An organic radical with 14 nuclei, in a field

An electron spin 1/2 has H = 300 Sᶻ + Σ A S·I (model values, MHz) with 6 × ¹⁹F (I = 1/2, A = 24), 4 × ¹H (I = 1/2, A = 12) and 4 × ¹⁴N (I = 1, A = −40). Bound the lowest energy E at M = Sᶻ + Σ Iᶻ = −11/2, 1/2 and 13/2.

Bounds are rounded outwards (lower ones down, upper ones up), and the pieces' minima and the coefficients in Hψ/ψ are rounded down. Gains and percentages come from the printed bounds.

A star of bonds has no sign problem, so by Perron–Frobenius each group's total spin K is maximal in the lowest state, K = (3, 2, 4). Give each a piece A S·K + βSᶻ − μm, with m = Sᶻ + Kᶻ. These sum to H − μM if Σβ = 300 + 2μ, and then E ≥ μM + the sum of their minima. Their lower Breit–Rabi levels are −A/4 − μm − ½√(A²(K+½)² + 2Aβm + β²), or AK/2 ± β/2 − μm in the stretched states m = ±(K+½). With μ = 0, β = (208, 92, 0) gives E ≥ −143.187 − 59.294 − 80.000 = −282.481 at every M.

Barta's bound is E ≥ min Hψ/ψ for any ψ > 0, with the off-diagonal elements made negative. View a group as 2K qubits with n up, and take ψ = Π zⁿ. To the diagonal energy, flip-flops add −Σ|A|z(2K − n)/2 with the electron up, and −Σ|A|n/(2z) with it down.

M = −11/2. The basis state Sᶻ = −1/2, Kᶻ = (1, −2, −4) gives E ≤ −(300 + 24×1 − 12×2 + 40×4)/2 = −230. With μ = −11.6 the minima are:
  A = 24, β = 309, at m = −1/2: −6 − 5.8 − ½√(84² − 7416 + 309²) ≥ −166.009
  A = 12, β = 38, at m = −3/2: −3 − 17.4 − ½√(30² − 1368 + 38²) ≥ −36.021
  A = −40, β = −70.2, at m = −9/2 (stretched): −80 + 35.1 − 52.2 ≥ −97.100
So E ≥ −166.009 − 36.021 − 97.100 + 63.8 = −235.33. With z = (4.04, 0.669, 0.572), Hψ/ψ is at least:
  electron up, Σn = 3: −216.456 + 60.48n₁ + 10.014n₂ − 8.56n₃, least at (0, 0, 3): −242.136
  electron down, Σn = 4: −182 − 14.971n₁ − 14.969n₂ − 14.966n₃, least at (4, 0, 0): −241.884
So E ≥ −242.136 by Barta. Diagonalizing 25 states certifies [−235.2596, −235.2595], with ⟨Kᶻ⟩ ≈ (0.87, −1.94, −3.95).

M = 1/2. The basis state Sᶻ = −1/2, Kᶻ = (3, 2, −4) gives E ≤ −(300 + 24×3 + 12×2 + 40×4)/2 = −278. With μ = −5 the minima are:
  A = 24, β = 228, at m = 5/2: −6 + 12.5 − ½√(84² + 27360 + 228²) ≥ −140.470
  A = 12, β = 99, at m = 3/2: −3 + 7.5 − ½√(30² + 3564 + 99²) ≥ −55.219
  A = −40, β = −37, at m = −9/2 (stretched): −80 + 18.5 − 22.5 ≥ −84.000
So E ≥ −140.470 − 55.219 − 84.000 − 2.5 = −282.189. With z = (3.6, 4.1, 1), Hψ/ψ is at least:
  electron up, Σn = 9: −335.6 + 55.2n₁ + 30.6n₂, least at (0, 1, 8): −305
  electron down, Σn = 10: −182 − 15.334n₁ − 7.464n₂, least at (6, 4, 0): −303.86
So E ≥ −305 by Barta. Diagonalizing 65 states certifies [−280.30679, −280.30678], with ⟨Kᶻ⟩ ≈ (2.98, 1.99, −3.98).

M = 13/2. The basis state Sᶻ = −1/2, Kᶻ = (3, 2, 2) gives E ≤ −(300 + 24×3 + 12×2 − 40×2)/2 = −158. With μ = 22 the minima are:
  A = 24, β = 25, at m = 5/2: −6 − 55 − ½√(84² + 3000 + 25²) ≥ −112.675
  A = 12, β = 16, at m = 3/2: −3 − 33 − ½√(30² + 576 + 16²) ≥ −56.809
  A = −40, β = 303, at m = 3/2: 10 − 33 − ½√(180² − 36360 + 303²) ≥ −171.197
So E ≥ −112.675 − 56.809 − 171.197 + 143 = −197.681. With z = (7.5, 16, 6.1), Hψ/ψ is at least:
  electron up, Σn = 15: −1718 + 102n₁ + 102n₂ + 102n₃, least at (6, 4, 5): −188
  electron down, Σn = 16: −182 − 13.6n₁ − 6.375n₂ + 16.721n₃, least at (6, 4, 6): −188.774
So E ≥ −188.774 by Barta. Diagonalizing 16 states certifies [−182.6558, −182.6557], with ⟨Kᶻ⟩ ≈ (2.94, 1.99, 2.00).

Each bound's distance from the upper end of E's enclosure, relative to that end's gain below the basis state. The last two bounds optimize a log ψ that is quadratic in the n's:
M | gain | pieces | Barta | quadratic, lower | quadratic, upper
−11/2 | 5.2595 | 1.3% | 131% | −235.2612 (0.032%) | −235.2594 (<0.01%)
1/2 | 2.30678 | 82% | 1070% | −280.334 (1.2%) | −280.30649 (0.013%)
13/2 | 24.6557 | 61% | 25% | −183.24 (2.4%) | −182.6505 (0.021%)